Positive operators on two qubits: is AB + BA ≥ 0?

X, Y, Z are Pauli matrices, and a string is a product of them. Show that A and B are nonnegative, and decide whether AB + BA ≥ 0, as it would be for numbers.
  (a) A = 3 + 2X₁X₂ − X₁Z₂; B = 8 + 3Z₁ + 3Z₂ − 2Y₁Y₂
  (b) A = 4 + 3X₁X₂ + X₁Z₂; B = 9 + 4Z₁ + 3Z₂ − 2Y₁Y₂
  (c) A = 5 − 4X₁X₂ − 3X₁Z₂; B = 7 + 3Z₁ + 2Z₂ − 4Y₁Y₂
  (d) A = 3 + 2X₁X₂ − X₁Z₂; B = 7 − 2Z₁ − 3Z₂ − Y₁Y₂

Bounds are rounded outwards (lower ones down, upper ones up).

(a) A sum Σ aP of mutually anticommuting strings squares to Σ a², so it is at least −√(Σ a²). Splitting the terms into such groups,
  2X₁X₂ − X₁Z₂ ≥ −√(4 + 1) = −√5
and A ≥ 3 − √5 ≥ 0.76. Likewise
  3Z₂ − 2Y₁Y₂ ≥ −√(9 + 4) = −√13
  3Z₁ ≥ −3
and B ≥ 5 − √13 ≥ 1.39. If A and B commuted, that would settle it. But AB − BA = −12iY₁X₂ − 12iX₁Y₂ + 6iY₁Z₂.

Anticommuting pairs drop out of the symmetric product: AB + BA = 48 + 8Z₁Z₂ + 32X₁X₂ − 6X₁ + 4Z₁X₂ − 16X₁Z₂ + 18Z₁ + 18Z₂ − 12Y₁Y₂. The question is whether M = AB + BA = 48 + 2H is nonnegative, where H = 4Z₁Z₂ + 16X₁X₂ − 3X₁ + 2Z₁X₂ − 8X₁Z₂ + 9Z₁ + 9Z₂ − 6Y₁Y₂.

Take the state (unnormalized, with Z = 1 on ↑):
  3|↑↑⟩ + |↑↓⟩ − 6|↓↓⟩ on sites 1 and 2, with ⟨X₁⟩ = −6/23, ⟨Z₁⟩ = −13/23, ⟨Z₂⟩ = −14/23, ⟨X₁X₂⟩ = −18/23, ⟨X₁Z₂⟩ = 6/23, ⟨Y₁Y₂⟩ = 18/23, ⟨Z₁X₂⟩ = 3/23, ⟨Z₁Z₂⟩ = 22/23
This gives ⟨H⟩ = 4·(22/23) + 16·(−18/23) − 3·(−6/23) + 2·(3/23) − 8·(6/23) + 9·(−13/23) + 9·(−14/23) − 6·(18/23) = −25. Then ⟨M⟩ = 48 + 2·(−25) = −2, so the inequality is false. M's least eigenvalue (uncertified) is about −2.288.

(b) Grouping the terms,
  3X₁X₂ + X₁Z₂ ≥ −√(9 + 1) = −√10
and A ≥ 4 − √10 ≥ 0.83. Likewise
  4Z₁ − 2Y₁Y₂ ≥ −√(16 + 4) = −2√5
  3Z₂ ≥ −3
and B ≥ 6 − 2√5 ≥ 1.52. But AB − BA = −24iY₁X₂ − 18iX₁Y₂ − 8iY₁Z₂.

Now AB + BA = 72 + 12Z₁Z₂ + 54X₁X₂ + 6X₁ − 4Z₁X₂ + 18X₁Z₂ + 32Z₁ + 24Z₂ − 16Y₁Y₂. The question is whether M = AB + BA = 72 + 2H is nonnegative, where H = 6Z₁Z₂ + 27X₁X₂ + 3X₁ − 2Z₁X₂ + 9X₁Z₂ + 16Z₁ + 12Z₂ − 8Y₁Y₂.

Take the state:
  3|↑↑⟩ − |↑↓⟩ − 6|↓↓⟩ on sites 1 and 2, with ⟨X₁⟩ = 6/23, ⟨Z₁⟩ = −13/23, ⟨Z₂⟩ = −14/23, ⟨X₁X₂⟩ = −18/23, ⟨X₁Z₂⟩ = −6/23, ⟨Y₁Y₂⟩ = 18/23, ⟨Z₁X₂⟩ = −3/23, ⟨Z₁Z₂⟩ = 22/23
This gives ⟨H⟩ = 6·(22/23) + 27·(−18/23) + 3·(6/23) − 2·(−3/23) + 9·(−6/23) + 16·(−13/23) + 12·(−14/23) − 8·(18/23) = −904/23 ≤ −39.3043. Then ⟨M⟩ = 72 + 2·(−904/23) = −152/23 ≤ −6.6086, so the inequality is false. M's least eigenvalue is about −6.867.

(c) Grouping the terms,
  −4X₁X₂ − 3X₁Z₂ ≥ −√(16 + 9) = −5
and A ≥ 0. Likewise
  3Z₁ − 4Y₁Y₂ ≥ −√(9 + 16) = −5
  2Z₂ ≥ −2
and B ≥ 0. But AB − BA = 24iY₁X₂ + 16iX₁Y₂ + 18iY₁Z₂.

Now AB + BA = 70 − 32Z₁Z₂ − 56X₁X₂ − 12X₁ + 24Z₁X₂ − 42X₁Z₂ + 30Z₁ + 20Z₂ − 40Y₁Y₂. The question is whether M = AB + BA = 70 + 2H is nonnegative, where H = −16Z₁Z₂ − 28X₁X₂ − 6X₁ + 12Z₁X₂ − 21X₁Z₂ + 15Z₁ + 10Z₂ − 20Y₁Y₂.

Take the state:
  |↑↑⟩ + |↓↑⟩ + 3|↓↓⟩ on sites 1 and 2, with ⟨X₁⟩ = ⟨X₁Z₂⟩ = 2/11, ⟨Z₁⟩ = −9/11, ⟨Z₂⟩ = −7/11, ⟨X₁X₂⟩ = 6/11, ⟨Y₁Y₂⟩ = ⟨Z₁X₂⟩ = −6/11, ⟨Z₁Z₂⟩ = 9/11
This gives ⟨H⟩ = −16·(9/11) − 28·(6/11) − 6·(2/11) + 12·(−6/11) − 21·(2/11) + 15·(−9/11) + 10·(−7/11) − 20·(−6/11) = −523/11 ≤ −47.5454. Then ⟨M⟩ = 70 + 2·(−523/11) = −276/11 ≤ −25.0909, so the inequality is false. M's least eigenvalue is about −25.477.

(d) Grouping the terms,
  2X₁X₂ − X₁Z₂ ≥ −√(4 + 1) = −√5
and A ≥ 3 − √5 ≥ 0.76. Likewise
  −3Z₂ − Y₁Y₂ ≥ −√(9 + 1) = −√10
  −2Z₁ ≥ −2
and B ≥ 5 − √10 ≥ 1.83. But AB − BA = 8iY₁X₂ + 12iX₁Y₂ − 4iY₁Z₂.

Now AB + BA = 42 + 4Z₁Z₂ + 28X₁X₂ + 6X₁ + 2Z₁X₂ − 14X₁Z₂ − 12Z₁ − 18Z₂ − 6Y₁Y₂. The question is whether M = AB + BA = 42 + 2H is nonnegative, where H = 2Z₁Z₂ + 14X₁X₂ + 3X₁ + Z₁X₂ − 7X₁Z₂ − 6Z₁ − 9Z₂ − 3Y₁Y₂.

Take the state:
  5|↑↑⟩ + |↓↑⟩ − 2|↓↓⟩ on sites 1 and 2, with ⟨X₁⟩ = ⟨X₁Z₂⟩ = 1/3, ⟨Z₁⟩ = ⟨Y₁Y₂⟩ = 2/3, ⟨Z₂⟩ = 11/15, ⟨X₁X₂⟩ = −2/3, ⟨Z₁X₂⟩ = 2/15, ⟨Z₁Z₂⟩ = 14/15
This gives ⟨H⟩ = 2·(14/15) + 14·(−2/3) + 3·(1/3) + 2/15 − 7·(1/3) − 6·(2/3) − 9·(11/15) − 3·(2/3) = −319/15 ≤ −21.2666. Then ⟨M⟩ = 42 + 2·(−319/15) = −8/15 ≤ −0.5333, so the inequality is false. M's least eigenvalue is about −0.766.